Stretching zero-point energy of disilane

Consider the 7 bonds of disilane (SMILES [SiH3][SiH3]), leaving out all other motion: 1 is Si–Si (2.357 Å, a = 1.19 Å⁻¹); 2, 3, 4, 5, 6 and 7 are Si–H (1.493 Å, a = 1.47 Å⁻¹). With Δrᵢ a bond's extension and aᵢ its Morse parameter, let xᵢ = aᵢΔrᵢ ∈ ℝ, pᵢ = −i∂/∂xᵢ and yᵢ = 1 − exp(−xᵢ). Wilson's kinetic matrix and B3LYP/def2-SVP force constants, rounded and without couplings under 0.4%, give symmetric matrices g and f. In cm⁻¹, H = p·gp + y·fy, with

p·gp = 1.71p₁² + 37.4(p₂² + p₃² + p₄² + p₅² + p₆² + p₇²) − 0.73(p₁p₂ + p₁p₃ + p₁p₄ + p₁p₅ + p₁p₆ + p₁p₇) − 0.83(p₂p₃ + p₂p₄ + p₃p₄ + p₅p₆ + p₅p₇ + p₆p₇),
y·fy = 29500y₁² + 33000(y₂² + y₃² + y₄² + y₅² + y₆² + y₇²) + 590(y₁y₂ + y₁y₃ + y₁y₄ + y₁y₅ + y₁y₆ + y₁y₇) + 540(y₂y₃ + y₂y₄ + y₃y₄ + y₅y₆ + y₅y₇ + y₆y₇).

Bound its lowest eigenvalue E. All claims are about this model, not about experiment.

Bounds, including any figure marked "at least", are rounded outwards (lower ones down, upper ones up); within lower bounds, ε and d·η/2 are rounded up, and the bonds' energies down. The percentages below come from the printed numbers.

Uncoupled, each bond would be a Morse oscillator with energy √(gᵢᵢfᵢᵢ) − gᵢᵢ/4, in all 224.172 + 6·1101.596 = 6833.748. Since |2gᵢⱼpᵢpⱼ| ≤ ε(gᵢᵢpᵢ² + gⱼⱼpⱼ²) for ε = |gᵢⱼ|/√(gᵢᵢgⱼⱼ), and likewise for f, paying for the cross terms leaves the shares (0.724, 0.93, 0.93, 0.93, 0.93, 0.93, 0.93) of the gᵢᵢ and (0.94, 0.972, 0.972, 0.972, 0.972, 0.972, 0.972) of the fᵢᵢ. So E ≥ 184.97 + 6·1047.55 = 6470.27, and with one quantum in bond 1 the next level is at least 6838.37.

Completing a square with any vector field F(x) gives p·gp ≥ div F − F·g⁻¹F. Take F = N(y − η) for a matrix N with diagonal d, so that div F = Σdᵢ(1 − yᵢ), and put η = f⁻¹d/2. What remains is a quadratic form, and

E ≥ tr N − d·η/2 whenever f − Nᵀg⁻¹N ⪰ 0.

For N = diag(170.2, 1095.1, 1095.1, 1095.1, 1095.1, 1095.1, 1095.1) that matrix has the pivots 12300, 803, 746, 649, 681, 517, 33.0, and E ≥ 6740.8 − 53.75. The choice N = √(gf) makes the matrix vanish. Its trace is half the sum of the harmonic frequencies 446.3, 2214.4, 2215.0, 2225.0, 2225.0, 2225.0, 2225.0, which before their rounding is at least 6887.9202. It has d = (223.16, 1110.79, 1110.79, 1110.79, 1110.79, 1110.79, 1110.79) and η = (0.00279, 0.0165, 0.0165, 0.0165, 0.0165, 0.0165, 0.0165), whose unrounded values give d·η/2 ≤ 55.4113.

From above, take the product of exp(−bᵢ(1 − mᵢ)xᵢ + bᵢyᵢ), with b = (131.3, 29.7, 29.7, 29.7, 29.7, 29.7, 29.7) and means ⟨y⟩ = m = (0.00281, 0.0165, 0.0165, 0.0165, 0.0165, 0.0165, 0.0165). Its energy is 3389.30 (kinetic) + 3390.36 (variances) + 55.18 (m·fm). Ritz's method multiplies it by polynomials in y. Each distance below is to the best opposite bound, 6832.5147 or 6832.5158, relative to the anharmonic correction 55.4113.

method | bound | distance | time
N diagonal | ≥ 6687.05 | 263% | 50 ms
N on bonds that meet (31 entries) | ≥ 6832.34 | 0.32% | 40 ms
N full (49 entries) | ≥ 6832.5089 | 0.012% | 10 ms
degree 0 (1 function) | ≤ 6834.9 | 4.3% | 50 ms
degree 2 (36 functions) | ≤ 6832.549 | 0.062% | 60 ms
degree 4 (330 functions) | ≤ 6832.5159 | 0.0022% | 60 ms
degree 6 (1716 functions) | ≤ 6832.5158 | 0.0020% | 100 ms

Temple's inequality, with the variance 0.005884 at degree 6 and the next level's bound 6838.37, gives E ≥ 6832.5147. That beats the full N. So 6832.5147 ≤ E ≤ 6832.5158 for disilane, and the uncoupled value is too high by at least 1.2.

Forcing some entries of N to zero, and maximizing its trace again, shows what the 4 kinds of pair with the largest |NᵢⱼNⱼᵢ| are worth; the loss is the fall in the lower bound. Couplings are relative to the geometric mean of the diagonal, and the correlation of the y's is the Ritz state's.

pairs | bonds | in g | in f | correlation | loss
(2,3) (2,4) (3,4) (5,6) (5,7) (6,7) | Si–H, Si–H | −0.011 | 0.008 | −0.010 | 20
(1,2) (1,3) (1,4) (1,5) (1,6) (1,7) | Si–Si, Si–H | −0.046 | 0.009 | −0.021 | 46
(2,6) (3,5) (4,7) | Si–H, Si–H | 0 | 0 | 4×10⁻⁵ | <0.3
(2,5) (2,7) (3,6) (3,7) (4,5) (4,6) | Si–H, Si–H | 0 | 0 | 4×10⁻⁵ | <0.3

For other masses, recalculate the full N, and the Ritz value at degree 6 with b and m adapted to the new g. A deuteron on bond 2 makes g₂₂ = 19.34 and 6524.6286 ≤ E ≤ 6524.6358.

Gaps and ratios use the printed bounds unless stated. Intermediate decimals and uncertified values are each rounded from full precision. The final lower bound is from Temple's inequality.